Ground-space overlaps and the gap of a 5-state chain with a matrix-product ground state

On an infinite chain with the states |0⟩, |1⟩, |2⟩, |3⟩, |4⟩, Ω has amplitudes ⋯A(s₁)A(s₂)⋯, where
A(0) = [[2,0,1], [0,−2,0], [−1,0,−1]]
A(1) = [[0,1,0], [2,0,1], [0,1,0]]
A(2) = [[0,1,0], [−1,0,0], [0,1,0]]
A(3) = [[1,0,0], [0,−1,0], [−1,0,1]]
A(4) = [[0,0,0], [0,0,2], [0,−1,0]]
In H = Σhᵢ, each h projects 2 adjacent sites on the kernel of their density matrix in Ω. Bound the bulk gap Δ.

All bounds are rounded outwards (lower ones down, upper ones up). Percentages come from the printed bounds.

The entries of A(s₁)A(s₂) give the 2-site states that occur in Ω:
(1,1): 3|00⟩ + |03⟩ + 2|11⟩ − |12⟩ + 2|21⟩ − |22⟩ + 2|30⟩ + |33⟩
(1,2): 3|01⟩ + 3|02⟩ − |04⟩ − 2|10⟩ − |13⟩ − 2|20⟩ − |23⟩ + |31⟩ + |32⟩
(1,3): |00⟩ + |03⟩ + |11⟩ + 2|14⟩ + |21⟩ + 2|24⟩ + |30⟩
(2,1): −4|01⟩ + 2|02⟩ + 3|10⟩ + |13⟩ − 2|20⟩ − |23⟩ − 2|31⟩ + |32⟩ − 2|40⟩ − 2|43⟩
(2,2): 4|00⟩ + 2|03⟩ + 3|11⟩ + 3|12⟩ − |14⟩ − |21⟩ − |22⟩ + 2|30⟩ + |33⟩ + 2|41⟩ + 2|42⟩ − 2|44⟩
(2,3): −2|01⟩ − 4|04⟩ + |10⟩ + |13⟩ − |20⟩ − |31⟩ − 2|34⟩ − 2|40⟩ + 2|43⟩
(3,1): −|00⟩ + 2|11⟩ − |12⟩ + 2|21⟩ − |22⟩ − 3|30⟩ − 2|33⟩ − 2|41⟩ + |42⟩
(3,2): −2|01⟩ − 2|02⟩ + |04⟩ − 2|10⟩ − |13⟩ − 2|20⟩ − |23⟩ − |34⟩ + 2|40⟩ + |43⟩
(3,3): −|03⟩ + |11⟩ + 2|14⟩ + |21⟩ + 2|24⟩ − 2|30⟩ + |33⟩ − |41⟩ − 2|44⟩
They span 9 of 25 dimensions. Products of length 2 span all 3×3 matrices and 3 sites have exactly 9 zero-energy states. So on any longer stretch those differ only by their end indices, and Ω is the infinite chain's only one.

Lower bounds. Let εₘ be the least nonzero level of m consecutive terms with open ends. Terms more than 1 apart commute, so their products are ≥ 0, and ‖h‖ ≤ 1. Squaring the block and adding its translates, as Knabe did, then gives Δ ≥ (mεₘ − 1)/(m − 1), which no length below makes positive. A semidefinite program also looks for a γ for which H² − γH splits into positive m-term pieces and positive distant products, so Δ ≥ γ.
m | largest matrix | εₘ ≥ | unknowns in the program | γ | seconds
2 | 63 | 0.0744 | 72 | fails (≈ −0.40) | 0.08
3 | 313 | 0.0675 | – | not run | 0.1

The transfer map E(X) = ΣA(s)XA(s)ᵀ is [[5,2,2,2,1], [−3,−1,2,−1,−1], [5,2,5,2,5], [−3,−1,2,−1,−1], [2,0,3,0,2]] on X₁₁,X₁₃,X₂₂,X₃₁,X₃₃ and [[−5,1,1,−2], [1,−5,−2,1], [1,3,1,−1], [3,1,−1,1]] on X₁₂,X₂₁,X₂₃,X₃₂. From (x + 2)²x(x − 10)(x² + 4x − 6)(x³ − 2x + 12) = 0 its top eigenvalue is λ = 10, with left eigenvector L = [[31,0,11], [0,35,0], [11,0,23]] and right R = diag(1, 2, 1). The next in modulus is −5.16, so the correlation length is 1.51.

Inner products of n-site ground states are entries of Eⁿ, here block by block:
E²: [[25,10,31,10,13], [−1,0,−3,0,7], [48,16,58,16,36], [−1,0,−3,0,7], [29,10,25,10,21]]; [[21,−9,−4,8], [−9,21,8,−4], [−4,−12,−3,−1], [−12,−4,−1,−3]]
E³: [[246,92,284,92,186], [−6,−8,4,−8,−2], [506,180,558,180,378], [−6,−8,4,−8,−2], [252,88,286,88,176]]; [[−94,62,27,−39], [62,−94,−39,27], [2,46,18,−2], [46,2,−2,18]]
They fix δ = ‖G_XY G_YZ − G_XYZ‖, where G projects on the zero-energy states of adjacent stretches X, Y, Z. Following Fannes, Nachtergaele and Werner, cover the chain by blocks XY of m terms, s = |X| = |Z| sites apart. Each is at least εₘ(1 − G), and those projectors add up to an operator with gap at least 1 − 2δ. Averaging over the s placements gives Δ ≥ (s/m)εₘ(1 − 2δ):
2+1+2 sites: δ ≤ 0.747, no bound
2+2+2 sites: δ ≤ 0.317, Δ ≥ (2/3)·0.0675·0.366 ≥ 0.0164
Nachtergaele's martingale method instead sorts an excitation by the leftmost site Z at which it leaves the ground space. If YZ has n sites and m terms, X is infinite and δ√n < 1, then Δ ≥ εₘ(1 − δ√n)²/m:
∞+2+1 sites: δ ≤ 0.299, δ√3 ≤ 0.518, Δ ≥ 0.0744·0.482²/2 ≥ 0.00864
∞+3+1 sites: δ ≤ 0.151, δ√4 ≤ 0.302, Δ ≥ 0.0675·0.698²/3 ≥ 0.0109

One site has density matrix [[415,0,0,180,0], [0,327,82,0,2], [0,82,187,0,−68], [180,0,0,125,0], [0,2,−68,0,186]]/1240. A single mode Σₓe^(ikx)(Oₓ − ⟨O⟩)Ω is orthogonal to Ω, so Δ is at most its energy f/S, where f and S are the Fourier sums over all x of ⟨O₀†HOₓ⟩ and of the connected Cₓ = ⟨O₀†Oₓ⟩. Cₓ and S come from unrounded values. The 9 best distinct bounds from the |s⟩⟨t|, with k the best multiple of π/2 or π/3 for each O:
O | ⟨O⟩ | C₀, C₁, C₂ | f | k | S | Δ ≤
|0⟩⟨1| | 0 | 327/1240, −361/6200, 0.0353 | 0.221 − 0.00524 cos k | π | 0.530 | 0.427
|0⟩⟨2| | 0 | 187/1240, −3/100, 0.00966 | 0.1681 − 0.02486 cos k | π | 0.2357 | 0.819
|0⟩⟨4| | 0 | 3/20, 41/1550, 11/15500 | 0.119 + 0.0116 cos k | 0 | 0.208 | 0.628
|1⟩⟨0| | 0 | 83/248, −361/6200, 0.0353 | 0.3165 − 0.007209 cos k | π | 0.6008 | 0.539
|1⟩⟨2| | 41/620 | 0.146, −0.0336, 0.00214 | 0.157 − 0.0374 cos k | π | 0.221 | 0.880
|1⟩⟨3| | 0 | 25/248, −0.0152, 0.00496 | 0.1068 − 0.002267 cos k | π | 0.1535 | 0.711
|1⟩⟨4| | 1/620 | 0.150, −0.0168, 0.0113 | 0.148 + 0.00189 cos k | π | 0.214 | 0.683
|4⟩⟨0| | 0 | 83/248, 41/1550, 11/15500 | 0.360 + 0.0106 cos k | 0 | 0.393 | 0.944
|4⟩⟨1| | 1/620 | 0.264, −0.0168, 0.0113 | 0.290 + 0.00957 cos k | π | 0.328 | 0.855
Optimizing a plane wave of one tensor that replaces the A's on 1, 2, 3 sites (36, 180, 900 parameters, 8 s) gives Δ ≤ 0.0726, 0.0616, 0.0605 at k = π.

So 0.0164 ≤ Δ ≤ 0.0605, a width of 73% of the upper bound. Overlapping blocks reach 27% of the upper bound, and the martingale method 18%.